Seven quantum particles joined as a network of 14 bonds: bounds from springs

Seven distinguishable particles of mass 1 move in the two-dimensional continuum at zero total momentum. They are bonded along 12, 13, 14, 15, 16, 17, 25, 26, 34, 37, 47, 56, 57, 67, and H = Σpᵢ²/2mᵢ + Σ_bonds v(r), with ħ = 1. Bound the ground-state energy E for v = ln r and v = r^(3/2).

Bounds are rounded outwards (lower ones down, upper ones up), and the constants in their formulas in the safe direction; error margins can move even an exact value by one in its last digit. Percentages come from the printed numbers.

If the kinetic energy is at least Σap², with each p conjugate to its bond, then E is at least the sum of the lowest levels e(a) of ap² + v. The naive split divides each particle's 1/2m equally among its bonds. Any springs kr²/2 on the bonds give a split that wastes nothing: if their ground state has ⟨r²⟩ = D on a bond, then a = kD²/2 and p = Σₗ⟨rₗ·r⟩pₗ/⟨r²⟩ (optimized Hall–Post). In the tables D, a and e are rounded down in turn, and sums count each bond of a row. For k = 1 the normal modes' z = ω² solve (z − 4)²(z − 5)(z − 7)(z² − 8z + 11) = 0, and are 1.76, 4, 4, 5, 6.24, 7, so Σω = ΣD ≈ 12.71.
bonds | naive a | D | a
12 | 1/12 + 1/6 = 1/4 | 0.920042 | 0.423238
13, 14 | 1/12 + 1/6 = 1/4 | 0.920042 | 0.423238
15, 16 | 1/12 + 1/8 = 5/24 | 0.846570 | 0.358340
17 | 1/12 + 1/10 = 11/60 | 0.793080 | 0.314487
25, 26 | 1/6 + 1/8 = 7/24 | 0.957204 | 0.458119
34 | 1/6 + 1/6 = 1/3 | 0.999999 | 0.499999
37, 47 | 1/6 + 1/10 = 4/15 | 0.934391 | 0.436543
56 | 1/8 + 1/8 = 1/4 | 0.894427 | 0.399999
57, 67 | 1/8 + 1/10 = 9/40 | 0.891596 | 0.397471

For v = ln r, scaling gives e(a) ≥ 0.526508 + (ln a)/2. The best springs obey k ∝ 1/D, solved by iteration (0.06 s) and rounded.
bond | naive e | e at k = 1 | tuned k | D | a | e
12 | −0.1667 | 0.0965 | 0.83 | 1.00506 | 0.41921 | 0.0918
13 (×2) | −0.1667 | 0.0965 | 0.83 | 1.00951 | 0.42293 | 0.0962
15 (×2) | −0.2578 | 0.0133 | 0.93 | 0.89700 | 0.37414 | 0.0349
17 | −0.3218 | −0.0519 | 1 | 0.83478 | 0.34842 | −0.0007
25 (×2) | −0.0896 | 0.1361 | 0.79 | 1.05605 | 0.44052 | 0.1166
34 | −0.0228 | 0.1799 | 0.74 | 1.13227 | 0.47435 | 0.1536
37 (×2) | −0.1344 | 0.1120 | 0.81 | 1.03010 | 0.42974 | 0.1042
56 | −0.1667 | 0.0683 | 0.87 | 0.96003 | 0.40092 | 0.0695
57 (×2) | −0.2194 | 0.0651 | 0.88 | 0.94977 | 0.39690 | 0.0644
Summing over bonds gives E ≥ −2.4138 (naive), 1.1388 (k = 1) and 1.1468 (tuned k). Parabolas α + 1.43 kr²/2 that touch v lie above it, so envelope theory gives Σα + Σω ≤ −8.3571 + 11.6953 × √1.43, and E ≤ 5.6285. A Gaussian with variances sD has ⟨H⟩ ≤ 2.9239/s + 7 ln s + 0.69893, so E ≤ 1.5880 at s = 0.418. Write it as exp(−ρ²/4s). Any function of this hyperradius ρ sees at most −0.97464∇² + 14 ln ρ − 16.095 in 12 dimensions, the operator that reproduces those terms, so E ≤ 1.4939.
Thus 1.1468 ≤ E ≤ 1.4939. Relative to ⟨T⟩ = 7, the three splits fall short by 56%, 5.1% and 5.0%, and the envelope misses by 59%. Tuning the springs closes 2% of the gap left at k = 1.

For v = r^(3/2), scaling gives e(a) ≥ 1.88446 a^(3/7). The best springs obey k ∝ 1/D^(1/4), solved by iteration (0.05 s) and rounded.
bond | naive e | e at k = 1 | tuned k | D | a | e
12 | 1.040 | 1.303622 | 0.96 | 0.938263 | 0.422561 | 1.302728
13 (×2) | 1.040 | 1.303622 | 0.96 | 0.938413 | 0.422697 | 1.302907
15 (×2) | 0.962 | 1.213865 | 0.98 | 0.858406 | 0.361061 | 1.217807
17 | 0.910 | 1.147820 | 1 | 0.802332 | 0.321868 | 1.159288
25 (×2) | 1.111 | 1.348627 | 0.95 | 0.978237 | 0.454550 | 1.344114
34 | 1.176 | 1.400147 | 0.94 | 1.025978 | 0.494736 | 1.393811
37 (×2) | 1.069 | 1.321030 | 0.96 | 0.953133 | 0.436062 | 1.320406
56 | 1.040 | 1.272450 | 0.97 | 0.909090 | 0.400825 | 1.273575
57 (×2) | 0.994 | 1.268997 | 0.97 | 0.904733 | 0.396992 | 1.268341
Summing over bonds gives E ≥ 14.518 (naive), 18.036321 (k = 1) and 18.036552 (tuned k). Parabolas α + 1.69 kr²/2 that touch v lie above it, so envelope theory gives Σα + Σω ≤ 2.727 + 12.478 × √1.69, and E ≤ 18.949. A Gaussian with variances sD has ⟨H⟩ ≤ 3.11935/s + 20.3935 s^(3/4), so E ≤ 18.056 at s = 0.403. Functions of its hyperradius see at most −1.03979∇² + 3.21213 ρ^(3/2) in 12 dimensions, so E ≤ 18.051.
Thus 18.036552 ≤ E ≤ 18.051. Relative to the best upper bound, the three splits fall short by 20%, 0.081% and 0.080%, and the envelope misses by 5.0%. Tuning the springs closes 2% of the gap left at k = 1.